Two electrons in a triple well, in one dimension

Two electrons (ħ = m = 1) move in the continuum on the whole line, in the potential v(x) = −2/cosh²(x + 2.5) − 2/cosh²(x) − 2/cosh²(x − 2.5). They have the softened Coulomb repulsion w(r) = 0.5/√(r² + 0.0625). E is the lowest singlet, and E′ the lowest triplet.

Bounds, including those on v, orbital energies and Onsager's cost, are rounded outwards (lower ones down, upper ones up). Gaps come from the printed numbers.

Cutting the line at ±7 with Neumann conditions can only lower E, and v ≥ −0.001 outside. With one or two electrons out there, their repulsion dropped and the rest bounded as below, the energy is at least −1.557 − 0.001 = −1.558 or −2 × 0.001 = −0.002. So a lower bound for |x| < 7 holds on the whole line, up to −1.558.

Inside the cuts, orbitals 1 to 4 have energies of at least −1.557, −1.350, −1.129, −0.376. Dropping w gives E ≥ −2 × 1.557 = −3.114.

Onsager: w is positive definite, so the two electrons with countercharges 0.3, 0.5 and 0.3 at −2.5, 0 and 2.5 have energy ≥ 0, self-terms included. In place of their repulsion, v gains 0.3w(|x + 2.5|) + 0.5w(|x|) + 0.3w(|x − 2.5|), at a cost of ½(2 + 0.3² + 0.5² + 0.3²)w(0) + 0.3w(2.5) + 0.09w(5) ≤ 2.499. The new levels inside the cuts give E ≥ −2 × 1.013 − 2.499 = −4.525, worse than dropping w.

A preliminary trial state gives E ≤ −2.76. Bazley's inequality w ≥ P[P(w + c)⁻¹P]⁻¹P − c holds for any projection P and shift c > 0. If P keeps the orbital products with energy under the cutoff −2.76 + c, all others stay at or above −2.76, and a finite matrix gives the bound. For the orbitals (1,1) alone, ⟨w⟩ ≈ 0.552 would become 1/2.773 − 0.05 ≈ 0.311 at c = 0.05. The cutoff −2.71 keeps (1,1) and (1,2), where 1/(w + 0.05) ≈ [[2.773, 0], [0, 2.657]]. From unrounded entries and orbital energies, H becomes [[−2.8031, 0], [0, −2.5800]], which gives −2.804. The best trial state's main configurations in the first eight orbitals have these uncertified weights.
orbitals | energy | in that matrix's lowest state | in the best trial state
(1,1) | −2 × 1.557 = −3.114 | 1.0000 | 0.7085
(2,2) | −2 × 1.350 = −2.700 | left out | 0.1534
(1,3) | −1.557 − 1.129 = −2.686 | left out | 0.1306
(3,3) | −2 × 1.129 = −2.258 | left out | 0.0054
(2,4) | −1.350 − 0.376 = −1.726 | left out | 0.0011
(4,4) | −2 × 0.376 = −0.752 | left out | 0.0003
all others | – | under 0.0005 | 0.0007

Rayleigh–Ritz with walls at ±7 gives upper bounds, and gaps are relative to w's effect, 0.345.
c | cutoff | Neumann states | lower | upper | gap | time
0.05 | −2.71 | 2 | −2.81 | −2.56 | 72% | 20 ms
0.5 | −2.26 | 5 | −2.777 | −2.760 | 4.9% | 20 ms
1.5 | −1.26 | 14 | −2.7715 | −2.7661 | 1.6% | 30 ms
3 | 0.24 | 37 | −2.7698 | −2.7678 | 0.58% | 30 ms
10 | 7.24 | 155 | −2.76898 | −2.76873 | 0.072% | 40 ms
30 | 27.24 | 481 | −2.768883 | −2.768853 | 0.0087% | 0.21 s
With fewer states, Neumann cuts at ±3 give −3.170 inside but only −3.281 outside, and walls there give −2.374. Neumann cuts at ±5 give −2.772 inside and −1.612 outside, and walls there give −2.766. Altogether −2.768883 ≤ E ≤ −2.768853.

The same method encloses the other state.
state | bound without w (inside the cuts) | main orbitals and weight | lower | upper | minus E
lowest triplet | −2.907 | (1,2), 97% | −2.734015 | −2.734001 | [0.034838, 0.034882]

Other repulsions give:
w | E | E′ − E
0.05/√(r² + 0.0625) | [−3.06118, −3.06117] | [0.17331, 0.17334]
0.125/√(r² + 0.0625) | [−2.99219, −2.99217] | [0.13146, 0.13149]
0.25/√(r² + 0.0625) | [−2.89964, −2.89960] | [0.08270, 0.08276]
0.75/√(r² + 0.0625) | [−2.67284, −2.67280] | [0.01628, 0.01634]